Anticommutators of three-fermion operators for the Hubbard model on the infinite Shastry–Sutherland lattice

The number of electrons is free. h is the hopping below for each spin, plus U(n↑ − ½)(n↓ − ½) on each site of one cell. Letters name the sites of a cell, subscripts give the cell's coordinates, and H is the sum of h over all translations. Enclose the ground-state energy per cell, e₀, for
  (a) the hopping (−a₀₀†b₀₀ − c₀₀†d₀₀ − a₀₀†c₀₀ − b₀₀†d₀₀ − b₀₀†a₁₀ − d₀₀†c₁₀ − c₀₀†a₀₁ − d₀₀†b₀₁ − 4a₀₀†d₀₀ − 4c₁₀†b₀₁ + h.c.), with U = 32
  (b) the hopping (−a₀₀†b₀₀ − c₀₀†d₀₀ − a₀₀†c₀₀ − b₀₀†d₀₀ − b₀₀†a₁₀ − d₀₀†c₁₀ − c₀₀†a₀₁ − d₀₀†b₀₁ − 3a₀₀†d₀₀ − 3c₁₀†b₀₁ + h.c.), with U = 8
  (c) the hopping (−a₀₀†b₀₀ − c₀₀†d₀₀ − a₀₀†c₀₀ − b₀₀†d₀₀ − b₀₀†a₁₀ − d₀₀†c₁₀ − c₀₀†a₀₁ − d₀₀†b₀₁ − 2a₀₀†d₀₀ − 2c₁₀†b₀₁ + h.c.), with U = 16
  (d) the hopping (−a₀₀†b₀₀ − c₀₀†d₀₀ − a₀₀†c₀₀ − b₀₀†d₀₀ − b₀₀†a₁₀ − d₀₀†c₁₀ − c₀₀†a₀₁ − d₀₀†b₀₁ − 4a₀₀†d₀₀ − 4c₁₀†b₀₁ + h.c.), with U = 16

Bounds are rounded outwards (lower ones down, upper ones up). Percentages come from the rounded numbers as printed.

(a) For the annihilator χ of one site and spin, let ζ = 2n − 1 for the opposite spin there. Let η be (U/8)ζχ plus each neighbour's annihilator times a share of that bond's hopping. Then η†η + ηη† is the number r², the sum of the squared coefficients. With A = rχ + η and B = rχ − η, A†A + BB† = 2r(r + K), where K is the site's shares of the bonds plus half its interaction. So K ≥ −r. Take, for one translate of each site,
  at a₁₁, η = 4ζa₁₁ − (1/2)c₁₀ − (1/2)b₀₁ − (1/2)b₁₁ − (1/2)c₁₁ − 2d₁₁, r² = 16 + 1/4 + 1/4 + 1/4 + 1/4 + 4 = 21
  at b₀₁, η = 4ζb₀₁ − (1/2)d₀₀ − 2c₁₀ − (1/2)a₀₁ − (1/2)d₀₁ − (1/2)a₁₁, r² = 16 + 1/4 + 4 + 1/4 + 1/4 + 1/4 = 21
  at c₁₀, η = 4ζc₁₀ − (1/2)d₀₀ − (1/2)a₁₀ − (1/2)d₁₀ − 2b₀₁ − (1/2)a₁₁, r² = 16 + 1/4 + 1/4 + 1/4 + 4 + 1/4 = 21
  at d₀₀, η = 4ζd₀₀ − 2a₀₀ − (1/2)b₀₀ − (1/2)c₀₀ − (1/2)c₁₀ − (1/2)b₀₁, r² = 16 + 4 + 1/4 + 1/4 + 1/4 + 1/4 = 21
Each bond's two shares add up to its hopping, so H is the sum of the K over sites and spins, and e₀ ≥ −2(√21 + √21 + √21 + √21) = −8√21 ≥ −36.6607.

For an upper bound, use a product of dimers, between which hopping has mean 0. A dimer with hopping t and repulsions U and U′ has the ground-state energy −√(4t² + (U + U′)²/16), and a lone electron has −U/4. Take the dimers a₀₀–d₀₀ and c₁₀–b₀₁ in every cell. Then e₀ ≤ −√(64 + 256) − √(64 + 256) = −16√5 ≤ −35.7770.

Hence −36.6607 ≤ e₀ ≤ −35.7770, a gap of 23% of the trial energy's depth below the level of separate atoms (at −32).

(b) Take, for one translate of each site,
  at a₁₁, η = ζa₁₁ − (1/2)c₁₀ − (1/2)b₀₁ − (1/2)b₁₁ − (1/2)c₁₁ − (3/2)d₁₁, r² = 1 + 1/4 + 1/4 + 1/4 + 1/4 + 9/4 = 17/4
  at b₀₁, η = ζb₀₁ − (1/2)d₀₀ − (3/2)c₁₀ − (1/2)a₀₁ − (1/2)d₀₁ − (1/2)a₁₁, r² = 1 + 1/4 + 9/4 + 1/4 + 1/4 + 1/4 = 17/4
  at c₁₀, η = ζc₁₀ − (1/2)d₀₀ − (1/2)a₁₀ − (1/2)d₁₀ − (3/2)b₀₁ − (1/2)a₁₁, r² = 1 + 1/4 + 1/4 + 1/4 + 9/4 + 1/4 = 17/4
  at d₀₀, η = ζd₀₀ − (3/2)a₀₀ − (1/2)b₀₀ − (1/2)c₀₀ − (1/2)c₁₀ − (1/2)b₀₁, r² = 1 + 9/4 + 1/4 + 1/4 + 1/4 + 1/4 = 17/4
So e₀ ≥ −2(√17/2 + √17/2 + √17/2 + √17/2) = −4√17 ≥ −16.4925.

Take the dimers a₀₀–d₀₀ and c₁₀–b₀₁ in every cell. Then e₀ ≤ −√(36 + 16) − √(36 + 16) = −4√13 ≤ −14.4222.

Hence −16.4925 ≤ e₀ ≤ −14.4222, a gap of 32% of the trial energy's depth below the level of separate atoms (at −8).

(c) Take, for one translate of each site,
  at a₁₁, η = 2ζa₁₁ − (1/2)c₁₀ − (1/2)b₀₁ − (1/2)b₁₁ − (1/2)c₁₁ − d₁₁, r² = 4 + 1/4 + 1/4 + 1/4 + 1/4 + 1 = 6
  at b₀₁, η = 2ζb₀₁ − (1/2)d₀₀ − c₁₀ − (1/2)a₀₁ − (1/2)d₀₁ − (1/2)a₁₁, r² = 4 + 1/4 + 1 + 1/4 + 1/4 + 1/4 = 6
  at c₁₀, η = 2ζc₁₀ − (1/2)d₀₀ − (1/2)a₁₀ − (1/2)d₁₀ − b₀₁ − (1/2)a₁₁, r² = 4 + 1/4 + 1/4 + 1/4 + 1 + 1/4 = 6
  at d₀₀, η = 2ζd₀₀ − a₀₀ − (1/2)b₀₀ − (1/2)c₀₀ − (1/2)c₁₀ − (1/2)b₀₁, r² = 4 + 1 + 1/4 + 1/4 + 1/4 + 1/4 = 6
So e₀ ≥ −2(√6 + √6 + √6 + √6) = −8√6 ≥ −19.5960.

Take the dimers a₀₀–d₀₀ and c₁₀–b₀₁ in every cell. Then e₀ ≤ −√(16 + 64) − √(16 + 64) = −8√5 ≤ −17.8885.

Hence −19.5960 ≤ e₀ ≤ −17.8885, a gap of 90% of the trial energy's depth below the level of separate atoms (at −16).

(d) Take, for one translate of each site,
  at a₁₁, η = 2ζa₁₁ − (1/2)c₁₀ − (1/2)b₀₁ − (1/2)b₁₁ − (1/2)c₁₁ − 2d₁₁, r² = 4 + 1/4 + 1/4 + 1/4 + 1/4 + 4 = 9
  at b₀₁, η = 2ζb₀₁ − (1/2)d₀₀ − 2c₁₀ − (1/2)a₀₁ − (1/2)d₀₁ − (1/2)a₁₁, r² = 4 + 1/4 + 4 + 1/4 + 1/4 + 1/4 = 9
  at c₁₀, η = 2ζc₁₀ − (1/2)d₀₀ − (1/2)a₁₀ − (1/2)d₁₀ − 2b₀₁ − (1/2)a₁₁, r² = 4 + 1/4 + 1/4 + 1/4 + 4 + 1/4 = 9
  at d₀₀, η = 2ζd₀₀ − 2a₀₀ − (1/2)b₀₀ − (1/2)c₀₀ − (1/2)c₁₀ − (1/2)b₀₁, r² = 4 + 4 + 1/4 + 1/4 + 1/4 + 1/4 = 9
So e₀ ≥ −2(3 + 3 + 3 + 3) = −24.

Take the dimers a₀₀–d₀₀ and c₁₀–b₀₁ in every cell. Then e₀ ≤ −√(64 + 64) − √(64 + 64) = −16√2 ≤ −22.6274.

Hence −24 ≤ e₀ ≤ −22.6274, a gap of 21% of the trial energy's depth below the level of separate atoms (at −16).